Building Bazley's bound for ¹Σ⁺, ³Σ⁺ and ³Π in Li₃⁷⁺ (line with spacings R and 2R, R = 0.8 bohr)

Two electrons move in the continuum around fixed nuclei: Li(1), Li(2) and Li(3) lie on a line in that order, with spacings R and 2R, where R = 0.8. In atomic units Ĥ = h₁ + h₂ + 1/r₁₂, with h = −∇²/2 − 3/r_Li(1) − 3/r_Li(2) − 3/r_Li(3). Energies omit the nuclear repulsion, 9/0.8 + 9/1.6 + 9/2.4 = 20.625. The point group is C∞v, of whose rotations about the z axis only multiples of 45° are used to sort the states. In each of the sectors ¹Σ⁺ (totally symmetric), ³Σ⁺ and ³Π (transforming like x), the levels are E₀ ≤ E₁ ≤ …, with each multiplet counted once. Which configurations carry the lower bound on E₀?

Bounds are rounded outwards (lower ones down, upper ones up). Gaps and percentages come from the printed numbers.

The states of h below −2.63 are counted by the eigenvalues above 1 of its Birman–Schwinger kernel. Expanding that in 1518 Sturmians, with a bound on the rest, shows that eigenvalue number 18 is at most 0.973, so there are only 17: 7×σ + 4×π + δ. Gaussian orbitals |i⟩ approximate those, and 5×σ + 3×π + δ more, marked °, allow for correlation. Bounds on their residuals prove h ≥ Σ eᵢ|i⟩⟨i| − 2.63(1 − P), where P projects on all 30. These are the main ones used below, with their radius about the centre of charge, their mean inverse distance from each kind of centre (which shows where they sit) and their e:

orbital | √⟨r²⟩ | ⟨1/r_Li(1)⟩ | ⟨1/r_Li(2)⟩ | ⟨1/r_Li(3)⟩ | e
1σ | 0.810 | 2.09 | 2.54 | 0.54 | −10.691
2σ | 1.13 | 1.65 | 1.43 | 1.37 | −7.969
3σ | 1.29 | 1.18 | 1.25 | 2.15 | −7.482
1π | 1.19 | 1.00 | 1.14 | 0.54 | −5.207
4σ | 1.4 | 0.76 | 1.11 | 0.84 | −4.557
2π | 1.6 | 0.66 | 0.70 | 0.80 | −3.916
6σ | 2.1 | 0.80 | 0.66 | 0.54 | −3.439
3π | 2.1 | 0.63 | 0.69 | 0.51 | −2.970
4π | 2.2 | 0.56 | 0.56 | 0.55 | −2.709
8σ° | 1.5 | 1.05 | 1.81 | 0.95 | −2.290
10σ° | 1.7 | 1.48 | 1.37 | 1.23 | −1.239
6π° | 1.6 | 0.95 | 1.51 | 0.54 | −1.139
7π° | 1.8 | 1.15 | 0.88 | 0.79 | −0.882

Without repulsion a configuration has its bare energy, the sum of its e. A state with an electron outside P is only known to lie above −10.691 − 2.63 = −13.321, a ceiling on every bound from these orbitals. Bazley's projection restores part of the repulsion: by Cauchy–Schwarz, 1/r₁₂ is at least the operator that is (Q r₁₂ Q)⁻¹ on a set Q of configurations and 0 elsewhere, so that replacement lowers every level. A bound is set either by an eigenvalue of the matrix inside Q or by something left outside. Q starts from the lowest configuration. Each later step adds the lowest one outside if that holds the bound down, and otherwise the one that gains most at that step. The first few give a certificate: with their bare energies D on a diagonal and a rounded matrix M ≥ Q r₁₂ Q, completing squares in D + M⁻¹ − x leaves as many negative ones as there are eigenvalues below x. That is done with the exact M⁻¹ and shown rounded, without terms under 0.0005, and rounding M and x can leave it a little below the table's row for the same configurations. The conclusions use each table's last row, and not these short certificates.

¹Σ⁺ has 12·13/2 (σ⊗σ) + 7·8/2 (π⊗π) + 2·3/2 (δ⊗δ) = 109 configurations. From above, 256 correlated Gaussians give −19.6798, which leaves 1.7022 to recover from bare (1σ)².

added to Q | its bare energy | bound set by | E₀ ≥ | recovered
(1σ)² | −10.691 − 10.691 = −21.382 | Q's matrix | −20.016 | 80.2%
1σ 4σ | −10.691 − 4.557 = −15.248 | Q's matrix | −19.978 | 82.5%
1σ 8σ° | −10.691 − 2.290 = −12.981 | Q's matrix | −19.944 | 84.5%
2σ 3σ | −7.969 − 7.482 = −15.451 | Q's matrix | −19.925 | 85.6%
(2σ)² | −7.969 − 7.969 = −15.938 | Q's matrix | −19.902 | 86.9%
1σ 3σ | −10.691 − 7.482 = −18.173 | Q's matrix | −19.893 | 87.5%
(3σ)² | −7.482 − 7.482 = −14.964 | Q's matrix | −19.885 | 87.9%
all 109 |  | Q's matrix | −19.785 | 93.8%

For the first three, with x = −19.945:

rows of M | rows of M⁻¹, to four decimals | diagonal of D + M⁻¹ − x
0.732  −0.182  −0.114 | 1.4509  0.2292  0.1782 | 0.0139
−0.182  1.480  −0.422 | 0.2292  0.7721  0.2393 | 5.4691
−0.114  −0.422  1.471 | 0.1782  0.2393  0.7623 | 7.7263

The quadratic form is about 7.726(v₃ + 0.023v₁ + 0.031v₂)² + 5.462(v₂ + 0.041v₁)² + 0.0006v₁². Outside Q nothing is below 1σ 2σ at −18.660, so E₀ ≥ −19.945, against the table's −19.944.

³Σ⁺ has 12·11/2 (σ⊗σ) + 7·6/2 (π⊗π) + 2·1/2 (δ⊗δ) = 88 configurations. From above, 256 correlated Gaussians give −17.9117, which leaves 0.7483 to recover from bare 1σ 2σ.

added to Q | its bare energy | bound set by | E₀ ≥ | recovered
1σ 2σ | −10.691 − 7.969 = −18.660 | 1σ 3σ | −18.173 | 65.1%
1σ 3σ | −10.691 − 7.482 = −18.173 | Q's matrix | −17.963 | 93.1%
2σ 3σ | −7.969 − 7.482 = −15.451 | Q's matrix | −17.946 | 95.4%
1σ 6σ | −10.691 − 3.439 = −14.130 | Q's matrix | −17.944 | 95.7%
2σ 4σ | −7.969 − 4.557 = −12.526 | Q's matrix | −17.942 | 96.0%
1σ 10σ° | −10.691 − 1.239 = −11.930 | Q's matrix | −17.940 | 96.2%
1σ 4σ | −10.691 − 4.557 = −15.248 | Q's matrix | −17.938 | 96.5%
all 88 |  | Q's matrix | −17.920 | 98.9%

For the first three, with x = −17.947:

rows of M | rows of M⁻¹, to four decimals | diagonal of D + M⁻¹ − x
1.374  −0.433  −0.275 | 0.8088  0.2046  0.0825 | 0.0958
−0.433  1.607  0.259 | 0.2046  0.6870  −0.0593 | 0.4610
−0.275  0.259  2.053 | 0.0825  −0.0593  0.5056 | 3.0016

The quadratic form is about 3.002(v₃ + 0.027v₁ − 0.020v₂)² + 0.460(v₂ + 0.449v₁)² + 0.0010v₁². Outside Q nothing is below 1σ 4σ at −15.248, so E₀ ≥ −17.947, against the table's −17.946.

³Π has 12·7 (σ⊗π) + 7·2 (π⊗δ) = 98 configurations. From above, 256 correlated Gaussians give −14.9791, which leaves 0.9189 to recover from bare 1σ 1π.

added to Q | its bare energy | bound set by | E₀ ≥ | recovered
1σ 1π | −10.691 − 5.207 = −15.898 | Q's matrix | −15.086 | 88.4%
1σ 3π | −10.691 − 2.970 = −13.661 | Q's matrix | −15.074 | 89.7%
1π 4σ | −5.207 − 4.557 = −9.764 | Q's matrix | −15.064 | 90.8%
1σ 6π° | −10.691 − 1.139 = −11.830 | Q's matrix | −15.057 | 91.5%
1σ 4π | −10.691 − 2.709 = −13.400 | Q's matrix | −15.051 | 92.2%
1σ 2π | −10.691 − 3.916 = −14.607 | Q's matrix | −15.047 | 92.6%
1σ 7π° | −10.691 − 0.882 = −11.573 | Q's matrix | −15.042 | 93.2%
all 98 |  | Q's matrix | −14.997 | 98.1%

For the first three, with x = −15.065:

rows of M | rows of M⁻¹, to four decimals | diagonal of D + M⁻¹ − x
1.231  −0.221  −0.167 | 0.8391  0.0918  0.0754 | 0.0061
−0.221  2.010  0.011 | 0.0918  0.5076  0.0053 | 1.9116
−0.167  0.011  1.844 | 0.0754  0.0053  0.5491 | 5.8501

The quadratic form is about 5.850(v₃ + 0.013v₁ + 0.001v₂)² + 1.912(v₂ + 0.048v₁)² + 0.0007v₁². Outside Q nothing is below 1σ 2π at −14.607, so E₀ ≥ −15.065, against the table's −15.064.

Taking out of the full Q every configuration with an orbital of one symmetry lowers the bounds by:

orbitals | ¹Σ⁺ | ³Σ⁺ | ³Π
σ | 1.597 (to bare (1σ)²) | 0.740 (to bare 1σ 2σ) | 0.901 (to bare 1σ 1π)
π | 0.040 | 0.003 | 0.901 (to bare 1σ 1π)
δ | 0.001 | under 0.001 | 0.009

The full bounds took 16 s. In the vector that attains each (uncertified), the slack comes from the projected repulsion and from replacing h by e. Those two parts reach from the unrounded bound up to that vector's own true energy, and so need not add up to the gap to the Gaussians' upper bound. That gap is also given relative to the ionization energy (the ion's ground energy, from a separate trial function, less this level's upper bound: −10.688 + 19.679 = 8.991 for ¹Σ⁺, −10.688 + 17.911 = 7.223 for ³Σ⁺, −10.688 + 14.979 = 4.291 for ³Π).

sector | leading weights | true − projected repulsion | ⟨h₁ + h₂⟩ − bare | gap
¹Σ⁺ | (1σ)² 0.989, 1σ 4σ 0.0026, (2σ)² 0.0020 | 1.6385 − 1.5321 = 0.1064 | 0.0092 | 0.1052 (1.2%)
³Σ⁺ | 1σ 2σ 0.795, 1σ 3σ 0.202, 2σ 3σ 0.0015 | 0.6367 − 0.6328 = 0.0039 | 0.0048 | 0.0083 (0.11%)
³Π | 1σ 1π 0.982, 1σ 2π 0.0093, 1σ 3π 0.0040 | 0.8762 − 0.8637 = 0.0125 | 0.0068 | 0.0179 (0.42%)